Effective mass along ∇x from the ground state's density, in a hexagonal lattice with plane group p3m1

In the infinite continuum, H = −∇² + (∇²√ρ)/√ρ has ground state √ρ, where

ρ = 1 + 0.06 C₁ + 0.2 C₂ + 0.15 C₃
C₁ = cos x + cos y + cos(x − y)
C₂ = sin x − sin y − sin(x − y)
C₃ = cos 2x + cos 2y + cos(2x − 2y)

The coordinates are the phases of the reciprocal basis vectors, in which ∇² = ∂x² + ∂x∂y + ∂y². For small k along ∇x the lowest band is φ|k|². Bound φ = m/m*, which is also a mean-field condensate's superfluid fraction at this density.

Bounds are rounded outwards (lower ones down, upper ones up). Percentages come from the printed numbers.

For periodic u, the state √ρ exp(iκ(x + u)) has energy κ²J, where J = ⟨ρ|∇(x + u)|²⟩ is a mean over the cell. The best u is exact to order κ², so φ = min J. Subdividing the cell proves 0.16 ≤ ρ ≤ 1.64, so φ ≥ 0.16. By Cauchy–Schwarz, any conserved current also gives a lower bound. A uniform one gives φ ≥ 1/⟨1/ρ⟩ ≥ 0.84. At fixed x, ρ averages to 1 + 0.06 cos x + 0.2 sin x + 0.15 cos 2x, so the best u(x) gives the harmonic mean of that, φ ≤ 0.962.

Any u has a residual r = ∇·ρ∇(x + u), and correcting it would lower J by exactly ⟨r (−∇·ρ∇)⁻¹ r⟩. Replacing ρ there by its extremes puts the minimum between J − R/0.16 and J − R/1.64, where R = ⟨r (−∇²)⁻¹ r⟩. These 24 waves are needed, with −∇²f = tf:

wave | t | mean square
f₁ = cos x | 1 | 1/2
f₂ = sin x | 1 | 1/2
f₃ = cos y + cos(x − y) | 1 | 1
f₄ = sin y + sin(x − y) | 1 | 1
f₅ = sin 2x | 4 | 1/2
f₆ = sin 2y + sin(2x − 2y) | 4 | 1
f₇ = cos(2x − y) + cos(x + y) | 3 | 1
f₈ = sin(2x − y) + sin(x + y) | 3 | 1
f₉ = cos(x − 2y) | 3 | 1/2
f₁₀ = cos 2x | 4 | 1/2
f₁₁ = cos 2y + cos(2x − 2y) | 4 | 1
f₁₂ = cos(3x − y) + cos(2x + y) | 7 | 1
f₁₃ = sin(3x − y) + sin(2x + y) | 7 | 1
f₁₄ = cos(3x − 2y) + cos(x + 2y) | 7 | 1
f₁₅ = sin(3x − 2y) + sin(x + 2y) | 7 | 1
f₁₆ = cos(2x − 3y) + cos(x − 3y) | 7 | 1
f₁₇ = sin(2x − 3y) − sin(x − 3y) | 7 | 1
f₁₈ = cos 3x | 9 | 1/2
f₁₉ = sin 3x | 9 | 1/2
f₂₀ = cos 3y + cos(3x − 3y) | 9 | 1
f₂₁ = sin 3y + sin(3x − 3y) | 9 | 1
f₂₂ = sin(4x − 2y) + sin(2x + 2y) | 12 | 1
f₂₃ = sin 4x | 16 | 1/2
f₂₄ = sin 4y + sin(4x − 4y) | 16 | 1

∇x·∇C₁ = −f₂ − 0.5 f₄, ∇x·∇C₂ = f₁ − 0.5 f₃ and ∇x·∇C₃ = −2 f₅ − f₆. So u = 0 has r = 0.2 f₁ − 0.06 f₂ − 0.1 f₃ − 0.03 f₄ − 0.3 f₅ − 0.15 f₆ and R = 0.2²×(1/2)/1 + 0.06²×(1/2)/1 + 0.1²×1/1 + 0.03²×1/1 + 0.3²×(1/2)/4 + 0.15²×1/4 ≈ 0.04958, giving 0.690 ≤ φ ≤ 0.970, which gains nothing from below. Next vary u in f₁, f₃, f₅ and f₆.

−∇·(C₁∇f₁) = (1/4) f₃ + (3/4) f₇ + f₁₀
−∇·(C₂∇f₁) = (1/4) f₄ + f₅ − (3/4) f₈
−∇·(C₃∇f₁) = −(1/2) f₁ + f₁₄ + (3/2) f₁₈
−∇·(C₁∇f₃) = (1/2) f₁ + (1/4) f₃ + (3/4) f₇ + (3/2) f₉ + f₁₁
−∇·(C₂∇f₃) = −(1/2) f₂ + (1/4) f₄ − f₆ + (3/4) f₈
−∇·(C₃∇f₃) = −(1/2) f₃ + f₁₂ + f₁₆ + (3/2) f₂₀
−∇·(C₁∇f₅) = f₂ + (3/2) f₈ + (5/2) f₁₃ + 3 f₁₉
−∇·(C₂∇f₅) = f₁ − (3/2) f₇ + (5/2) f₁₂ − 3 f₁₈
−∇·(C₃∇f₅) = f₆ + 3 f₂₂ + 4 f₂₃
−∇·(C₁∇f₆) = f₄ + (3/2) f₈ + (5/2) f₁₅ + (5/2) f₁₇ + 3 f₂₁
−∇·(C₂∇f₆) = −f₃ + (3/2) f₇ + 3 f₉ − (5/2) f₁₄ − (5/2) f₁₆ + 3 f₂₀
−∇·(C₃∇f₆) = 2 f₅ − f₆ + 3 f₂₂ + 4 f₂₄

With coefficients c₁, c₃, c₅ and c₆, J = 1 − 0.2 c₁ + 0.2 c₃ + 0.3 c₅ + 0.3 c₆ + 0.4625 c₁² + 0.03 c₁c₃ + 0.2 c₁c₅ + 0.94 c₃² − 0.4 c₃c₆ + 2 c₅² + 0.3 c₅c₆ + 3.85 c₆². Near its minimum, u = 0.24 f₁ − 0.12 f₃ − 0.08 f₅ − 0.04 f₆ has J ≈ 0.9455 and
r = −0.0024 f₁ − 0.0672 f₂ + 0.0012 f₃ − 0.0336 f₄ − 0.016 f₅ − 0.008 f₆ − 0.0174 f₇ + 0.0648 f₈ + 0.0348 f₉ − 0.0144 f₁₀ + 0.0072 f₁₁ + 0.058 f₁₂ + 0.012 f₁₃ − 0.056 f₁₄ + 0.006 f₁₅ − 0.002 f₁₆ + 0.006 f₁₇ − 0.102 f₁₈ + 0.0144 f₁₉ + 0.051 f₂₀ + 0.0072 f₂₁ + 0.054 f₂₂ + 0.048 f₂₃ + 0.024 f₂₄.
Then R ≈ 0.00738 (its largest parts being 31% from f₂, 19% from f₈ and 15% from f₄), so 0.899 ≤ φ ≤ 0.941. The best u has the symmetry of ∇x·∇ρ, and all such waves up to a cutoff give:

symmetrized waves in u | J ≤ | φ ≥ | φ ≤ | width/(1 − φ) | time
11 with t ≤ 4 | 0.941 | 0.920 | 0.939 | 30% | 1 ms
30 with t ≤ 13 | 0.9363 | 0.9337 | 0.9361 | 3.7% | 1 ms
69 with t ≤ 36 | 0.93569 | 0.93553 | 0.93568 | 0.23% | 1 ms
155 with t ≤ 79 | 0.9356460 | 0.9356439 | 0.9356458 | 0.0030% | 3 ms

So 1.0687805 ≤ m*/m ≤ 1.0687827. Second order in ρ − 1 gives 1 − 0.04958, which is provably too high, by about 23% of 1 − φ.

Changing the modulation gives:

ρ | second order | certified φ
1 + 0.03 C₁ + 0.1 C₂ + 0.075 C₃ | 0.9876 | [0.9864, 0.9865]
1 − 0.03 C₁ − 0.1 C₂ − 0.075 C₃ | 0.9876 | [0.9882, 0.9883]
1 + 0.2 C₂ + 0.15 C₃ | 0.9531 | [0.9414, 0.9415]
1 + 0.06 C₁ + 0.15 C₃ | 0.9804 | [0.9811, 0.9812]
1 + 0.06 C₁ + 0.2 C₂ | 0.9673 | [0.9643, 0.9644]